Weighted clusters for the spin-1/2 Heisenberg model on the kagome lattice with bonds across the hexagons, J = (1, 1)

Spins 1/2 sit on the infinite kagome lattice with bonds across the hexagons. Its 2D cell has three sites (A1 to A3), and A2(0,1) is A2 shifted by (0,1) cells. Each cell's nine bonds form two symmetry classes:
class 1, J₁ = 1: A1–A2, A1–A2(0,1), A1–A3, A1–A3(−1,1), A2–A3, A2–A3(−1,0) (making a connected net)
class 2, J₂ = 1: A1–A1(1,0), A2–A2(1,−1), A3–A3(0,1) (diameters of the hexagons, making chains)
H = Σ J Sᵢ·Sⱼ counts each bond once, with ħ = 1. Bound the ground-state energy per site, e.

Bounds are rounded outwards (lower ones down, upper ones up), and a tiny safety margin can shift even round values. Unless stated otherwise, gaps and percentages come from the printed numbers.

Let c₁, c₂ be the means of ⟨S·S⟩ over each class. Then e = 2c₁ + c₂. Adding angular momenta shows 4c₁ + 2c₂ ≥ −2 on a six-arm star (A1, A2, A3, A1(1,0), A1(−1,0), A2(0,1), A3(−1,1)). Multiplying by 0.5 gives e ≥ −1.0000.

Any state bounds e from above. These repeat a unit along the given cell vectors, perhaps with commuting or disjoint gates on top, so that interval arithmetic can evaluate them on the infinite lattice.
optimized unit | repeated by | e ≤
twelve unentangled spins | (2,0) (0,2) | −0.5 + 10⁻⁶
twelve spins with 36 commuting gates exp(−iθSᶻSᶻ), one a bond, in local axes | (2,0) (0,2) | −0.6291
one 12-site cluster | (2,0) (0,2) | −0.6013
one 12-site cluster joined by three 4-site gates | (2,0) (0,2) | −0.6415

For Anderson's cluster bound, spread one cell's total couplings, 6 for c₁ and 3 for c₂, over the matching terms in a cluster, to make an operator W. Averaged over its symmetry copies, ⟨W⟩ = 3e in the ground state, so e ≥ λ/3 for its lowest eigenvalue λ. The weights can be tuned, and other terms added with weights that cancel over equivalent places, since neither changes that average. These are six of 48 clusters tried with tuned weights, each the best trade-off of bound and simplicity in its size range, except V, picked as a weaker contrast:
I, a class-1 bond with one of its nine neighbours and two further sites: A1, A2, A3, A3(0,1), A3(0,−1)
II, A1 with its six neighbours: A1, A1(1,0), A1(−1,0), A2, A3, A2(0,1), A3(−1,1)
III, A1 with its six neighbours and two further sites: A1, A2, A3, A2(0,1), A3(−1,1), A1(−1,0), A2(−1,1), A1(1,0), A2(1,0)
IV, A1 with its six neighbours and six further sites: A1, A1(1,0), A1(−1,0), A1(2,0), A1(−2,0), A2, A3, A2(0,1), A3(−1,1), A2(1,0), A3(−1,0), A3(0,1), A2(−1,1)
V, A1 with four of its six neighbours and eight further sites: A1, A2, A3, A2(0,1), A3(−1,1), A2(1,0), A3(−1,0), A3(0,1), A2(−1,1), A1(0,1), A1(0,−1), A1(1,−1), A1(−1,1)
VI, a class-2 bond with its ten neighbours and four further sites: A1, A1(1,0), A1(−1,0), A1(2,0), A3, A2(1,0), A2(0,1), A3(0,1), A1(0,1), A1(1,−1), A1(−2,0), A1(3,0), A2, A3(1,0), A2(1,1), A3(−1,1)

The table has certified lower bounds on e, with the number of free weights in brackets. The gap is from a row's best bound to the best trial state's energy, relative to that energy's magnitude, 0.6415.
cluster | sites | bonds by class | equal weights | tuned weights | added pair terms | added four-site terms | gap | seconds
I | 5 | 3+2 | −1.0001 | −0.8504 (1) | none free | none free | 33% | <0.1
II | 7 | 6+2 | −1.0001 | −0.7828 (1) | −0.7828 (2) | none free | 22% | <0.1
III | 9 | 10+4 | −0.9538 | −0.7820 (5) | −0.7681 (12) | −0.7599 (60) | 18% | 0.7
IV | 13 | 14+8 | −0.9833 | −0.7772 (5) | −0.7574 (13) | not run | 18% | 1
V | 13 | 18+6 | −0.9248 | −0.9099 (5) | −0.9032 (14) | not run | 41% | 0.8
VI | 16 | 18+7 | −0.8659 | −0.7677 (7) | −0.7496 (22) | not run | 17% | 28
On VI, tuned weights close 44% of the gap from −0.8659 and added pair terms 8.1%. The 9 sites of III beat the 13 of V by 0.1433.

Number the sites of VI from 1 to 16. Each row's terms share its weight evenly.
for | terms | equal weight | mean in a ground state of that W | tuned weight
c₁ | 1–5, 1–7, 2–6, 2–8 | 4/3 | −0.019 | 2.34
c₁ | 1–13, 1–16, 2–14, 2–15 | 4/3 | −0.286 | 2.22
c₁ | 5–6, 7–8 | 2/3 | −0.028 | 0.1
c₁ | 5–10, 6–10, 7–9, 8–9 | 4/3 | −0.300 | 0.19
c₁ | 5–13, 6–14, 7–16, 8–15 | 4/3 | −0.309 | 1.15
c₂ | 1–2 | 3/7 | −0.397 | 1.31
c₂ | 1–3, 2–4 | 6/7 | −0.248 | 1.43
c₂ | 3–11, 4–12 | 6/7 | −0.677 | 0.2
c₂ | 5–8, 6–7 | 6/7 | −0.463 | 0.06
Equal weights let c₁ be −0.309 on 5–13 but −0.019 on the equivalent 1–5. Tuning gives these two terms the weights 0.29 and 0.59, and both means become −0.187 in a mixture of the tuned W's lowest states. For total Sᶻ = 0, 1, 2, 3, 4, W's lowest levels are −2.3030, −2.2965, −2.2707, −2.2210, −2.1384, and no other sector goes below the least of them. With these rounded weights, interval Cholesky factorization proves W ≥ −2.3031, so e ≥ −0.7677.

That optimum still tells apart operators that the lattice makes equivalent. Added terms equalize the sets (a), (b) and (c) in turn, each the best of up to four tried, using eight of the 15 further free weights.
set | added terms | mean just before its turn | weight
(a) | S·S on 1–12, 2–11 | −0.175 | 0.152
(a) | S·S on 3–4 | −0.291 | −0.152
(b) | S·S on 1–14, 1–15, 2–13, 2–16 | 0.138 | 0.397
(b) | S·S on 3–5, 3–7, 4–6, 4–8 | 0.133 | 0.43
(b) | S·S on 5–9, 6–9, 7–10, 8–10 | 0.103 | −0.023
(b) | S·S on 5–15, 6–16, 7–14, 8–13 | 0.075 | −0.804
(c) | S·S on 1–6, 1–8, 2–5, 2–7 | 0.128 | 0.169
(c) | S·S on 3–13, 3–16, 4–14, 4–15 | 0.145 | 0.4
(c) | S·S on 5–7, 6–8 | 0.119 | −0.044
(c) | S·S on 9–15, 9–16, 10–13, 10–14 | 0.107 | −0.336
(c) | S·S on 13–16, 14–15 | 0.102 | −0.189
The nine earlier weights are now 2.479, 2.591, 0.097, 0.199, 0.634, 1.469, 1.501, 0.066, −0.036. With this rounding, W ≥ −2.2555, so e ≥ −0.7519, a gain of 0.0158. With unrounded weights, the three steps bring 25%, 56% and 19% of the gain. The table's −0.7496 comes from a separate certificate, with all 22 free weights tuned to seven decimals.

The best lower bound is the table's entry for VI with added pair terms, whose certificate isn't printed. So −0.7496 ≤ e ≤ −0.6415, which is 0.1415 to 0.2496 below the unentangled state's −0.5. Diagonalizing 18 sites with periods (3,−3) (1,1) gives an uncertified −0.6251, which the upper bound rules out for the infinite lattice.
uncertified mean | optimum of cluster VI | best trial state | difference × coefficient in e
c₁ | −0.1812 | −0.1599 | 0.0426
c₂ | −0.3871 | −0.3217 | 0.0654
The last column adds up to 0.1080, which differs from cluster VI's gap of 0.1081 owing to rounding.

Retuning cluster IV, without added terms, at other values of J₂ gives these bounds, beside its uncertified means:
J₂ | e ≥ | c₁ | c₂
0.25 | −0.5317 | −0.24 | −0.21
0.5 | −0.5968 | −0.22 | −0.30
0.75 | −0.6811 | −0.20 | −0.37
1.25 | −0.8788 | −0.18 | −0.41
1.5 | −0.9832 | −0.18 | −0.42
2 | −1.1975 | −0.16 | −0.43
Used as a trial state at another J₂, the original ground state has energy e + (c₂)(J₂ − 1), which can't be below that row's bound. Since e ≤ −0.6415, J₂ = 2 gives c₂ ≥ (−1.1975 + 0.6415)/1 ≥ −0.556 and J₂ = 0.25 gives c₂ ≤ (−0.5317 + 0.6415)/(−0.75) ≤ −0.146.